Stretching zero-point energy of 5-methylthiazole

Consider the 5 bonds to hydrogen of 5-methylthiazole (SMILES Cc1cncs1), leaving out all other motion: 1 is C–H (1.100 Å, a = 1.93 Å⁻¹); 2 and 3 are C–H (1.103 Å, a = 1.95 Å⁻¹); 4 is C–H (1.093 Å, a = 1.91 Å⁻¹); 5 is C–H (1.093 Å, a = 1.91 Å⁻¹). With Δrᵢ a bond's extension and aᵢ its Morse parameter, let xᵢ = aᵢΔrᵢ ∈ ℝ, pᵢ = −i∂/∂xᵢ and yᵢ = 1 − exp(−xᵢ). Wilson's kinetic matrix and B3LYP/def2-SVP force constants, rounded and without couplings under 0.4%, give symmetric matrices g and f. In cm⁻¹, H = p·gp + y·fy, with

p·gp = 67.5p₁² + 68.9(p₂² + p₃²) + 66.1(p₄² + p₅²) − 3.2(p₁p₂ + p₁p₃ + p₂p₃),
y·fy = 36100y₁² + 34600(y₂² + y₃²) + 38900y₄² + 39100y₅² + 310(y₁y₂ + y₁y₃) + 520y₂y₃.

Bound its lowest eigenvalue E. All claims are about this model, not about experiment.

Bounds, including any figure marked "at least", are rounded outwards (lower ones down, upper ones up); within lower bounds, ε and d·η/2 are rounded up, and the bonds' energies down, while the full N is shrunk slightly. The percentages below come from the printed numbers.

Uncoupled, each bond would be a Morse oscillator with energy √(gᵢᵢfᵢᵢ) − gᵢᵢ/4, in all 1544.1343 + 2·1526.7763 + 1586.9992 + 1591.1161 = 7775.8022. Since |2gᵢⱼpᵢpⱼ| ≤ ε(gᵢᵢpᵢ² + gⱼⱼpⱼ²) for ε = |gᵢⱼ|/√(gᵢᵢgⱼⱼ), and likewise for f, paying for the cross terms leaves the shares (0.952, 0.952, 0.952, 1, 1) of the gᵢᵢ and (0.99, 0.987, 0.987, 1, 1) of the fᵢᵢ. So E ≥ 1499.38 + 2·1480.26 + 1586.99 + 1591.11 = 7638, and with one quantum in bond 2 the next level is at least 10500.15.

Completing a square with any vector field F(x) gives p·gp ≥ div F − F·g⁻¹F. Take F = N(y − η) for a matrix N with diagonal d, so that div F = Σdᵢ(1 − yᵢ), and put η = f⁻¹d/2. What remains is a quadratic form, and

E ≥ tr N − d·η/2 whenever f − Nᵀg⁻¹N ⪰ 0.

For N = diag(1530.7, 1516.4, 1516.4, 1603.5, 1607.6) that matrix has the pivots 1350, 862, 2.91, 1.18, 2.00, and E ≥ 7774.6 − 81.98. The choice N = √(gf) makes the matrix vanish. Its trace is half the sum of the harmonic frequencies 3040.6, 3111.9, 3143.6, 3207.0, 3215.3, which before their rounding is at least 7859.2015. It has d = (1560.71, 1543.66, 1543.66, 1603.52, 1607.64) and η = (0.0214, 0.0220, 0.0220, 0.0206, 0.0206), whose unrounded values give d·η/2 ≤ 83.8019. A rounded version that passes the test exactly is N = [1560.7, −14.65, −14.65, 0, 0; −15.31, 1543.66, −12.28, 0, 0; −15.31, −12.28, 1543.66, 0, 0; 0, 0, 0, 1603.52, 0; 0, 0, 0, 0, 1607.64], which gives 7775.378.

From above, take the product of exp(−bᵢ(1 − mᵢ)xᵢ + bᵢyᵢ), with b = (23.13, 22.41, 22.41, 24.26, 24.32) and means ⟨y⟩ = m = (0.0214, 0.0221, 0.0221, 0.0206, 0.0206). Its energy is 3846.352 (kinetic) + 3846.025 (variances) + 83.978 (m·fm). Ritz's method multiplies it by polynomials in y. Each distance below is to the best opposite bound, 7775.406979 or 7775.406981, relative to the anharmonic correction 83.8019.

method | bound | distance | time
N diagonal | ≥ 7692.62 | 99% | 30 ms
N on bonds that meet (11 entries) | ≥ 7775.3996 | 0.0088% | 40 ms
N full (25 entries) | ≥ 7775.3996 | 0.0088% | 9 ms
degree 0 (1 function) | ≤ 7776.36 | 1.1% | 30 ms
degree 2 (21 functions) | ≤ 7775.422 | 0.018% | 40 ms
degree 4 (126 functions) | ≤ 7775.407005 | 3.1×10⁻⁵% | 50 ms
degree 6 (462 functions) | ≤ 7775.406981 | 2.4×10⁻⁶% | 60 ms

Temple's inequality, with the variance 0.001545 at degree 6 and the next level's bound 10500.15, gives E ≥ 7775.406979. That beats the full N. So 7775.406979 ≤ E ≤ 7775.406981 for 5-methylthiazole, and the uncoupled value is too high by at least 0.39.

Forcing some entries of N to zero, and maximizing its trace again, shows what the 5 kinds of pair with the largest |NᵢⱼNⱼᵢ| are worth; the loss is the fall in the lower bound. Couplings are relative to the geometric mean of the diagonal, and the correlation of the y's is the Ritz state's.

pairs | bonds | in g | in f | correlation | loss
(1,2) (1,3) | C–H, C–H | −0.023 | 0.004 | −0.014 | 41
(2,3) | C–H, C–H | −0.023 | 0.008 | −0.015 | 24
(1,4) | C–H, C–H | 0 | 0 | 0.000 | <0.3
(1,5) | C–H, C–H | 0 | 0 | 0.000 | <0.3
(2,4) (3,4) | C–H, C–H | 0 | 0 | 0.000 | <0.3

For other masses, recalculate the full N, and the Ritz value at degree 6 with b and m adapted to the new g. A deuteron on bond 1 makes g₁₁ = 36.37 and 7367.6678 ≤ E ≤ 7367.6762. A deuteron on bond 2 makes g₂₂ = 37.12 and 7372.2563 ≤ E ≤ 7372.2646. A deuteron on bond 4 makes g₄₄ = 35.61 and 7356.4555 ≤ E ≤ 7356.4628. A deuteron on bond 5 makes g₅₅ = 35.61 and 7355.3603 ≤ E ≤ 7355.3676. In this model deuterium therefore prefers bond 5 (C–H), by at least 1.0 cm⁻¹.

Gaps and ratios use the printed bounds unless stated. Intermediate decimals and uncertified values are each rounded from full precision. The final lower bound is from Temple's inequality. The rounded N that is printed proves less.